Relaxation rate of a facilitated spin chain

In equilibrium the sites of an infinite chain independently hold 0 or 1, with probabilities 1/3 and 2/3. Site i is redrawn at rate 1 if at least one of the sets {i − 2, i − 1} and {i + 1, i + 2} holds only 1's, and is frozen otherwise. Bound the generator's gap Δ.

All bounds are rounded outwards (lower ones down, upper ones up). The percentage width comes from the printed bounds.

Minus the generator is H = Σhᵢ, where hᵢ = g(1 − average over site i), and the rate g depends on the context, which is written with a dot for that site. A site with 11 on its right is always mobile, so that string can spread to free any site, and only constants are invariant.

On 2 free sites (in parentheses) between fixed ones, the nonzero blocks of H are
00(00,01,10,11)11 (and 5 more with this spectrum): [[2,−2,0,0], [−1,3,0,−2], [0,0,2,−2], [0,−1,−1,2]]/3, characteristic polynomial x(x − 1)(3x² − 6x + 2), eigenvalues 0, (3 − √3)/3, 1, (3 + √3)/3
00(01,11)10 (and 3 more with this spectrum): [[2,−2], [−1,1]]/3, eigenvalues 0, 1
01(01,10,11)10: [[2,0,−2], [0,2,−2], [−1,−1,2]]/3, eigenvalues 0, 2/3, 4/3
11(00,01,10,11)11: [[4,−2,−2,0], [−1,3,0,−2], [−1,0,3,−2], [0,−1,−1,2]]/3, eigenvalues 0, 1 (×2), 2

On 3 free sites, the slowest blocks of H are
00(000,001,010,011,100,101,110,111)11 (and 3 more with this spectrum): [[2,−2,0,0,0,0,0,0], [−1,3,0,−2,0,0,0,0], [0,0,2,−2,0,0,0,0], [0,−1,−1,4,0,0,0,−2], [0,0,0,0,2,−2,0,0], [0,0,0,0,−1,3,0,−2], [0,0,0,0,0,0,2,−2], [0,0,0,−1,0,−1,−1,3]]/3, characteristic polynomial x(x − 1)(3x² − 6x + 2)(27x⁴ − 108x³ + 135x² − 60x + 8), eigenvalues 0, 0.238, (3 − √3)/3, 0.508, 1, …
01(000,001,010,011,100,101,110,111)11 (and 1 more with this spectrum): [[2,−2,0,0,0,0,0,0], [−1,3,0,−2,0,0,0,0], [0,0,2,−2,0,0,0,0], [0,−1,−1,4,0,0,0,−2], [0,0,0,0,4,−2,−2,0], [0,0,0,0,−1,3,0,−2], [0,0,0,0,−1,0,3,−2], [0,0,0,−1,0,−1,−1,3]]/3, characteristic polynomial x(x − 1)²(9x² − 21x + 8)(9x³ − 33x² + 32x − 6), eigenvalues 0, 0.245, (7 − √17)/6, 1 (×2), 1.25, …

Upper bounds. A test function Σₓe^(ikx)uₓ gives Δ ≤ f/S, its Dirichlet form over its variance, per site. Below, [w] is 1 where the string w occurs and 0 elsewhere. For u = [000000] at k = 0, f sums probability × rate × |change|² over one direction of each move that contributes: 00000(1→0)11 8/6561 × 1/3 × 1; 11(1→0)00000 8/6561 × 1/3 × 1. S is the Fourier sum of the covariances at all distances, and both come from unrounded values. The best few distinct bounds from each length of string, with k the best multiple of π/2 or π/3 for each u:
u | mean | covariance at distance 0, 1, … | k | S | f | Δ ≤
[0] | 1/3 | 2/9 | 0 | 2/9 | 112/729 | 56/81
[00] | 1/9 | 8/81, 2/81 | 0 | 4/27 | 16/243 | 4/9
[01] | 2/9 | 14/81, −4/81 | π | 22/81 | 160/729 | 80/99
[000] | 1/27 | 26/729, 8/729, 2/729 | 0 | 46/729 | 16/729 | 8/23
[010] | 2/27 | 50/729, −4/729, 8/729 | π | 74/729 | 32/729 | 16/37
[0000] | 1/81 | 80/6561, 26/6561, 8/6561, 2/6561 | 0 | 152/6561 | 16/2187 | 6/19
[00000] | 1/243 | 242/59049, 80/59049, 26/59049, 8/59049, … | 0 | 158/19683 | 16/6561 | 24/79
[000000] | 1/729 | 0.00137, 0.000455, 80/531441, 26/531441, … | 0 | 1444/531441 | 16/19683 | 108/361
Optimizing u on 2, 3, 7, 9 sites (2, 4, 64, 256 parameters, 0.4 s) gives Δ ≤ 4/9, 0.315, 0.158, 0.135 at k = 0.

Lower bounds. Let εₘ be the least nonzero level of m consecutive terms with the worst fixed boundary. Terms more than 2 apart commute, so their products are ≥ 0, and ‖h‖ ≤ 1. Squaring the block and adding its translates, as Knabe did, then gives Δ ≥ (mεₘ − 2²)/(m − 2), which no length below makes positive. More flexibly, a semidefinite program makes Σᵢⱼhᵢhⱼ/(m − |i − j|) − γΣhᵢ/m + Y⊗1 − 1⊗Y ≥ 0 on the block, where Y acts on the excited states of m − 1 terms, within each class of strings that they connect. Over all translates Y cancels and only distant products are missing, so H² ≥ γH and Δ ≥ γ.
m | largest matrix | εₘ ≥ | that boundary | unknowns in Y | γ | seconds
3 | 8 | 0.2378 | 00…11 | 49 | fails (≈ −0.36) | 0.04
4 | 16 | 0.1585 | 00…11 | 263 | fails (≈ −0.099) | 0.09
5 | 32 | 0.1221 | 00…11 | 1250 | 0.0114 | 1
6 | 64 | 0.1014 | 00…11 | 5611 | 0.0296 | 36
7 | 128 | 0.0883 | 00…11 | – | not run | 0.1
8 | 256 | 0.0792 | 00…11 | – | not run | 0.5

What mattered at m = 5. Each version of that inequality is limited by a worst block state (uncertified), whose products at distance 0, 1, … add up to about the best γ, in units of its energy. With Y = 0 it has 18, 14, 36, 14, 18% of its energy on successive terms (averaged over degenerate states), whereas Y forces equal shares.
version | % of its energy in the leading contexts | products by distance | γ
Y = 0 | 01·11: 30, 11·10: 30, 10·11: 10, 11·01: 10, the rest: 20 | 1.000, −0.398, −0.891, 0.049, 0.019 | none
no products beyond distance 2 | 01·11: 33, 11·10: 33, 11·11: 14, 10·11: 7, the rest: 13 | 1.000, −0.313, −0.837 | none
full | 01·11: 22.9, 11·10: 22.9, 10·11: 11.7, 11·01: 11.7, the rest: 30.8 | 1.0000, −0.3678, −0.6633, 0.0281, 0.0145 | 0.0114

So 0.0296 ≤ Δ ≤ 0.135, a width of 78% of the upper bound.